How much frustration a ferromagnet on the kagome lattice with fully connected hexagons survives, J = (−1, −1, J₃)

Spins 1/2 sit on the infinite kagome lattice with fully connected hexagons. Its 2D cell has three sites (A1 to A3), and A2(0,−1) is A2 shifted by (0,−1) cells. Each cell's 15 bonds form three symmetry classes:
class 1, J₁ = −1: A1–A2, A1–A2(0,−1), A1–A3, A1–A3(1,−1), A2–A3, A2–A3(1,0) (making a connected net)
class 2, J₂ = −1: A1–A2(−1,0), A1–A2(1,−1), A1–A3(1,0), A1–A3(0,−1), A2–A3(0,1), A2–A3(1,−1) (second neighbours, making separate nets)
class 3, J₃ > 0: A1–A1(1,0), A2–A2(1,−1), A3–A3(0,1) (diameters of the hexagons, making chains)
H = Σ J Sᵢ·Sⱼ counts each bond once, with ħ = 1. Bound J₃*, the largest J₃ at which the fully polarized state is a ground state.

Bounds are rounded outwards (lower ones down, upper ones up), and a tiny safety margin can shift even round values. Gaps and percentages come from the printed bounds.

Let p₁, p₂, p₃ average the singlet projector Π = 1/4 − S·S by class. A cell's energy exceeds the polarized state's by 6p₁ + 6p₂ − 3J₃p₃. Three spins obey aΠ₁₂ + bΠ₂₃ ≥ Π₁₃/(1/a + 1/b) for a, b > 0, like conductances in series. The path A1–A3(1,0)–A1(1,0) spans a class-3 bond. Sharing each ferromagnetic coupling among that path's symmetry copies gives 2 to its one class-1 bond and 2 to its one class-2 bond. So J₃* ≥ 1/(1/2 + 1/2) = 1.

To test a magnon, tilt the spins by small angles proportional to u = 0, 1, 0 on A1, A2, A3, changing sign with each step along the second axis. A bond's Π is then proportional to (Δu)², and by class Σ(Δu)² is 4 × 1² = 4, 4 × 1² = 4 and 4. So J₃* ≤ (4 + 4)/4 = 2.

Each of these optimized states lies below the polarized one for J₃ over its entry, by interval arithmetic.
state | J₃* ≤
two magnons over 3000 nearby relative positions, with Bloch phases (0°, 180°) per cell | 1.798
three magnons over 9000 nearby relative positions, with Bloch phases (180°, 0°) per cell | 1.649
four magnons over 12000 nearby relative positions, with Bloch phases (180°, 0°) per cell | 1.650

Spread the coefficients of 6p₁ + 6p₂ − 3J₃p₃ over a cluster to make an operator W, perhaps with added terms whose weights cancel over equivalent places. If W ≥ 0, then summing its symmetry copies shows that no state lies below the polarized one, so J₃* ≥ J₃. Here are six of 50 clusters tried with tuned weights, each the best trade-off of bound and simplicity in its size range, except IV, picked as a weaker contrast:
I, a tetrahedron: A1, A2, A1(1,0), A2(1,−1)
II, a square with four of its 15 neighbours: A1, A3, A1(0,1), A3(1,0), A1(1,0), A3(0,1), A1(−1,1), A3(1,−1)
III, A1 with its ten neighbours: A1, A1(1,0), A1(−1,0), A2, A3, A2(0,−1), A3(1,−1), A2(−1,0), A3(1,0), A3(0,−1), A2(1,−1)
IV, a 6-site simplex with six of its 24 neighbours: A1, A3, A1(−1,0), A2(−1,0), A2(0,−1), A3(0,−1), A2, A1(0,−1), A3(−1,0), A1(−1,1), A2(−1,−1), A3(1,−1)
V, a class-1 bond with eleven of its 13 neighbours: A1, A2, A3, A2(−1,0), A1(−1,1), A1(0,1), A2(0,−1), A3(0,1), A3(0,−1), A1(−1,0), A2(−1,1), A1(1,0), A2(1,−1)
VI, A1 with its ten neighbours and four further sites: A1, A1(1,0), A1(−1,0), A2, A3, A2(0,−1), A3(1,−1), A2(−1,0), A3(1,0), A3(0,−1), A2(1,−1), A3(0,1), A2(−1,1), A2(1,−2), A3(1,−2)
The table has the best J₃ at which a search by Newton's method certified each, to 0.001, with the number of free weights in brackets.
cluster | sites | equal weights | tuned weights | added pair terms | added four-site terms | gap relative to 1.649 | seconds
I | 4 | 0.999 | none free | none free | none free | 39% | <0.1
II | 8 | 0.893 | 0.999 (2) | 0.999 (3) | none free | 39% | 0.9
III | 11 | 1.064 | 1.211 (7) | 1.212 (9) | 1.229 (56) | 25% | 16
IV | 12 | 0.680 | 0.999 (2) | none free | not run | 39% | 1
V | 13 | 0.822 | 1.234 (17) | 1.236 (33) | not run | 25% | 17
VI | 15 | 0.910 | 1.242 (10) | 1.245 (21) | not run | 24% | 46

At J₃ = 1.24, number the sites of VI from 1 to 15 and share out these weights evenly:
Π, class 1, total 6: 2.58 over 1–4, 1–5, 1–6, 1–7; 1.55 over 2–9, 2–11, 3–8, 3–10; 1 over 4–5, 6–7; 0.22 over 4–9, 5–8, 6–10, 7–11; 0.65 over 12–13, 14–15
Π, class 2, total 6: 2.34 over 1–8, 1–9, 1–10, 1–11; 1.79 over 2–4, 2–7, 3–5, 3–6; 0.31 over 4–7, 5–6; 1.62 over 4–12, 5–13, 6–15, 7–14; −0.06 over 8–10, 9–11
Π, class 3, total −3.72: −1.49 over 1–2, 1–3; −1.19 over 4–11, 5–10, 6–8, 7–9; −1.04 over 4–13, 5–12, 6–14, 7–15
Interval Cholesky factorization proves W ≥ 0.0049 outside the polarized multiplet, where it vanishes, so J₃* ≥ 1.24. The table's 1.242 comes from a separate certificate at that J₃, with the weights tuned to seven decimals.

The best lower bound is the table's entry for VI with added pair terms, whose certificate isn't printed. So 1.245 ≤ J₃* ≤ 1.649. Cluster VI closes 38% of the distance from 1 to 1.649. The softest single magnon found would put the threshold at 2.000, which the state of three magnons proves too high by at least 0.351.